Free energy of the Ising ferromagnet on the four-dimensional hypercubic lattice

The infinite four-dimensional hypercubic lattice has a site at each integer (x,y,z,w). Bonds join sites that differ by (1,0,0,0), (0,1,0,0), (0,0,1,0) or (0,0,0,1). Each site has a spin + or −, and δᵢⱼ is 1 for equal spins and 0 otherwise. The Boltzmann weight has a factor (8/7)^δᵢⱼ for each bond. Up to a shift of the energy's zero, that is H = −ΣJσᵢσⱼ with βJ = 0.067. Z sums these weights on a box of N sites with free boundaries. Bound p = lim (ln Z)/N, which is −βf per site.

Bounds are rounded outwards (lower ones down, upper ones up). Gaps and percentages come from the printed numbers.

The best product state found is uniform. By Gibbs–Bogoliubov, p is at least any state's entropy plus its mean log weight, here ln 2 + 2 ln(8/7), so p ≥ 0.9602.

Order the sites by w, then z, then y, then x, and write the weight as a product of one factor W per site, which depends on that site and on a few earlier ones, its shield. Summing over the last site turns its W into a number R(shield), and so on backwards, so each site multiplies Z by between min R and max R. Moving a positive factor from some sites in one W to their translates in another leaves p unchanged, and can make R more even. Site 0 is the origin, and its shield is the first k of 1, 2, … = (−1,0,0,0), (0,−1,0,0), (0,0,−1,0), (0,0,0,−1), (1,−1,0,0), (0,1,−1,0), (1,0,−1,0), (0,0,1,−1), (0,1,0,−1), (1,0,0,−1), (1,1,−1,0), (0,1,1,−1), (1,0,1,−1), (1,1,0,−1). Shield states are listed up to reversing all spins.

With nothing moved, only the sites that interact with site 0 matter.
W = (8/7)^(δ₀₁ + δ₀₂ + δ₀₃ + δ₀₄), so R(++++) = 1.706 + 1 = 2.706, R(++−−) = R(+−+−) = R(+−−+) = 2×1.306 = 2.612, and otherwise R = 2.636.
Hence, rounding outwards, 2.612 ≤ e^p ≤ 2.706, and 0.960 ≤ p ≤ 0.996.

At k = 6, move factors from 1,2 to 0,5 and 2,3 to 0,6.
W = (8/7)^(δ₀₁ + δ₀₂ + δ₀₃ + δ₀₄) · (76/75)^(δ₀₅ + δ₀₆ − δ₁₂ − δ₂₃). The 32 sums run from R(+++−−−) = 1.454 + 1.143 = 2.597 to R(++++++) = 1.706 + 0.974 = 2.680.
Hence, rounding outwards, 2.596 ≤ e^p ≤ 2.680, and 0.953 ≤ p ≤ 0.986.

Next, arbitrary moved factors are optimized for each side separately, the lower one by a local search. The upper bound is then the Markov entropy decomposition, which replaces the entropy per site by that of a site given its shield. Gaps are relative to Δ = p − 0.9602, the gain over uniformly random states, which is 0.0093 at the midpoint of the best bounds.
k | shield states | p ≥ | p ≤ | gap/Δ | time
4 | 8 | 0.960 | 0.996 | 387% | 0.07 s
5 | 16 | 0.960 | 0.986 | 280% | 0.07 s
6 | 32 | 0.960 | 0.984 | 258% | 0.08 s
7 | 64 | 0.962 | 0.979 | 183% | 0.09 s
8 | 128 | 0.964 | 0.977 | 140% | 0.1 s
10 | 512 | 0.9675 | 0.9716 | 44% | 0.3 s
12 | 2,048 | 0.9676 | 0.9715 | 42% | 2 s
14 | 8,192 | 0.9678 | 0.9711 | 35% | 15 s

Adding (1,0,−1,0) at k = 7 divides the gap by 1.4, while adding (0,1,−1,0) at k = 6 removes 7.7% of it. The table's lower bounds first beat the product state's at k = 7. The Bethe approximation, 0.9691, is not excluded by the bounds. At k = 10, the upper bound is 0.996 with nothing moved, no better with one-site factors and 0.9716 with pairs, as with all factors.

The local distribution that attains the k = 14 upper bound has, uncertified, ⟨δᵢⱼ⟩ = 0.545, against 0.500 in the product state. With the weight (8/7)^(δᵢⱼ) changed to w^(δᵢⱼ), w = 80/77 gives p ≤ 0.7704 and w = 44/35 gives p ≤ 1.1891. As p is convex in ln w, with slope 4⟨δᵢⱼ⟩, chords to p ≥ 0.9678 prove 0.517 ≤ ⟨δᵢⱼ⟩ ≤ 0.581, averaged over bonds.